Extended Bose–Hubbard model on the honeycomb lattice at fixed chemical potential: moment bootstrap

Each site of the infinite honeycomb lattice holds any number of bosons, n = b†b. A site has 3 neighbours.
H = −Σ_⟨ij⟩ (b_i†b_j + h.c.) + Σ_⟨ij⟩ n_i n_j + 5 Σ n_i(n_i − 1) − 4 Σ n_i.
Bound e, the lowest energy per site over all particle numbers.

Bounds and proved ranges are rounded outwards (lower ends down, upper ends up). Gaps come from the rounded bounds.

For a first lower bound, dropping (b_i − b_j)†(b_i − b_j) ≥ 0 and n_i n_j ≥ 0 from every bond leaves 5n(n − 1) − 7n on each site. For n = 0, 1, 2, … this convex function starts 0, −7, −4, 9, so e ≥ −7.

Trial states give the upper bounds −3.168 from a mean-field product with ⟨n⟩ = 0.83 and |⟨b⟩| = 0.72; −3.273 from a product of clusters of 4 sites.

The bootstrap works with the moments of a large periodic lattice's ground state, which stays a ground state when averaged over the space group, complex conjugation and the global phase. Let 1 be a neighbour of site 0, and average over the choices. Then
e = −4⟨n⟩ + 5⟨b†²b²⟩ − 3⟨b₀†b₁⟩ + (3/2)⟨n₀n₁⟩.
Minimizing this under constraints that the ground state obeys gives a lower bound. For any operators O, the matrix ⟨O†O′⟩ is positive (positivity), and ⟨[H, O]⟩ = 0 (stationarity). As no O can lower the energy, the matrix G(O, O′) = ½⟨O†[H, O′] + O′†[H, O]⟩ is positive too (stability). For example,
G(b, b) = 4⟨n⟩ − 10⟨b†²b²⟩ + 3⟨b₀†b₁⟩ − 3⟨n₀n₁⟩
G(b†, b†) = −4 + 19⟨n⟩ + 10⟨b†²b²⟩ − 3⟨b₀†b₁⟩ + 3⟨n₀n₁⟩
G(n, n) = 3⟨b₀†b₁⟩
G(b², b²) = −2⟨b†²b²⟩ − 20⟨b†³b³⟩ + 6⟨b₀†²b₀b₁⟩ − 6⟨b₀†²b₁†b₀²b₁⟩
G(b†b², b†b²) = −6⟨b†²b²⟩ − 26⟨b†³b³⟩ − 10⟨b†⁴b⁴⟩ + 6⟨b₀†²b₀b₁⟩ − 3⟨b₀†²b₁†b₀²b₁⟩ + 3⟨b₀†³b₀²b₁⟩ − 3⟨b₀†³b₁†b₀³b₁⟩
G(b†², b†²) = 4 + 140⟨n⟩ + 122⟨b†²b²⟩ + 20⟨b†³b³⟩ − 12⟨b₀†b₁⟩ + 24⟨n₀n₁⟩ − 6⟨b₀†²b₀b₁⟩ + 6⟨b₀†²b₁†b₀²b₁⟩
G(b, b†b²) = −6⟨b†²b²⟩ − 10⟨b†³b³⟩ + 3⟨b₀†²b₀b₁⟩ − 3⟨b₀†²b₁†b₀²b₁⟩

The first rung is positivity for the operators 1, b₀², b₀³, and b, b† and n on site 0 and its 3 neighbours. Later rungs add stationarity and stability, which grow with the moments in use, and these groups of operators with their adjoints (not counting any that the first rung has):
hops (24 operators): b_i†b_j, n_j on bonds with an end within one step
far (30 operators): b within three steps
two-step (18 operators): b_i†b_k for two-step paths that contain site 0
cubics (104 operators): b_i, n_i b_i, n_i b_j, b_i†b_j² on the hops' bonds
pairs (37 operators): b_i², b_i b_j there
quartics (55 operators): b_i†²b_i², b_i†²b_i b_j, n_i n_j there
integers: ⟨O†(n₀ − m)(n₀ − m − 1)O′⟩ is positive, for m = 0…3 and O of degree 2 or less
Each dual certificate is checked in interval arithmetic. Its residual is controlled by a priori bounds ⟨b†ᵏbᵏ⟩ ≤ 1.7, 1.2, 0.56, 0.39, … for k = 1, 2, …, which follow from G(bᵏ, bᵏ) ≥ 0.

Each row keeps the earlier constraints. Where there was a choice, the first column shows the gap that each candidate would leave, and the best was taken. Gaps to −3.273 are relative to the size of the best trial state's hopping energy, which is 1.60.
gap if added | added | moments | largest matrix | e ≥ | gap | seconds (other candidates excluded)
– | first rung | 7 | 5 | −5.501 | 139% | 0.02
– | stationarity and stability | 15 | 5 | −5.501 | 139% | 0.02
hops 36%, far 139%, two-step 92%, cubics 34%, pairs 139%, quartics 139%, integers 139% | cubics | 145 | 56 | −3.810 | 34% | 0.2
hops 25%, far 33%, two-step 32%, pairs 29%, quartics 27%, integers 34% | hops | 274 | 56 | −3.676 | 25% | 0.3
far 25%, two-step 23%, pairs 24%, quartics 20%, integers 20% | integers | 1499 | 56 | −3.585 | 20% | 19
far 19%, two-step 20%*, pairs 19%, quartics 17% | quartics | 1668 | 84 | −3.545 | 17% | 9
far 16%, two-step 16%, pairs 17% | two-step | 1983 | 102 | −3.521 | 16% | 14
far 15%, pairs 15% | far | 2164 | 102 | −3.511 | 15% | 19
– | pairs | 2284 | 102 | −3.510 | 15% | 20
The last rung has 113 stationarity equations. Its gap is 25% without stability, 19%* without quartics, 18% without hops, 17% without cubics, 16% without two-step, 16% without integers and still 15% without any one of far, stationarity or pairs. An asterisk means that the solver stalled short of the optimum, and the entry is the best that was certified with those constraints or some of them.

Some optimal moments of the first and last rungs follow. They are uncertified, and quantities at an optimum use their unrounded values. Extremizing a moment on the last rung, with the energy held below the best trial state's, proves a range for it. A dash marks a first-rung moment that isn't in e, or a range that wasn't calculated.
moment | first rung | last rung | proved range
⟨n⟩ | 1.00 | 0.85 | 0.70 to 0.99
⟨b†²b²⟩ | 0.00 | 0.14 | 0.05 to 0.20
⟨b₀†b₁⟩ | 1.00 | 0.59 | 0.40 to 0.64
⟨n₀n₁⟩ | 1.000 | 0.651 | –
⟨b†³b³⟩ | – | 0.007 | –
At the last optimum, G(b, b†b²)² ≤ G(b, b) G(b†b², b†b²) reads 0.330² ≤ 1.86 × 0.362. The density is strictly between 0 and 1, which excludes a Mott insulator of integer filling. Maximizing e under the same constraints, with no trial state, gives e ≤ −2.550. In all, −3.510 ≤ e ≤ −3.273. Fitted to the last rung's moments, the operator A ≈ b₀ + 2.37n₀b₀ − 0.61 Σ_j b_j + 0.015n₀ Σ_j b_j − 0.14 Σ_j n_j b_j has ⟨A†A⟩ = 0.011 before rounding, against 0.85 for its first term alone, so its square is a nearly tight constraint.

With stationarity, stability, cubics, hops and integers added, at other chemical potentials (leaving out −3/2, where the solver stalled):
coefficient of Σ n | e ≥ | trial state's e | ⟨n⟩
1 | −0.47 | −0.32 | 0.21 to 0.50
−13/2 | −5.95 | −5.58 | 0.86 to 1.14
−9 | −8.71 | −8.31 | 1.01 to 1.34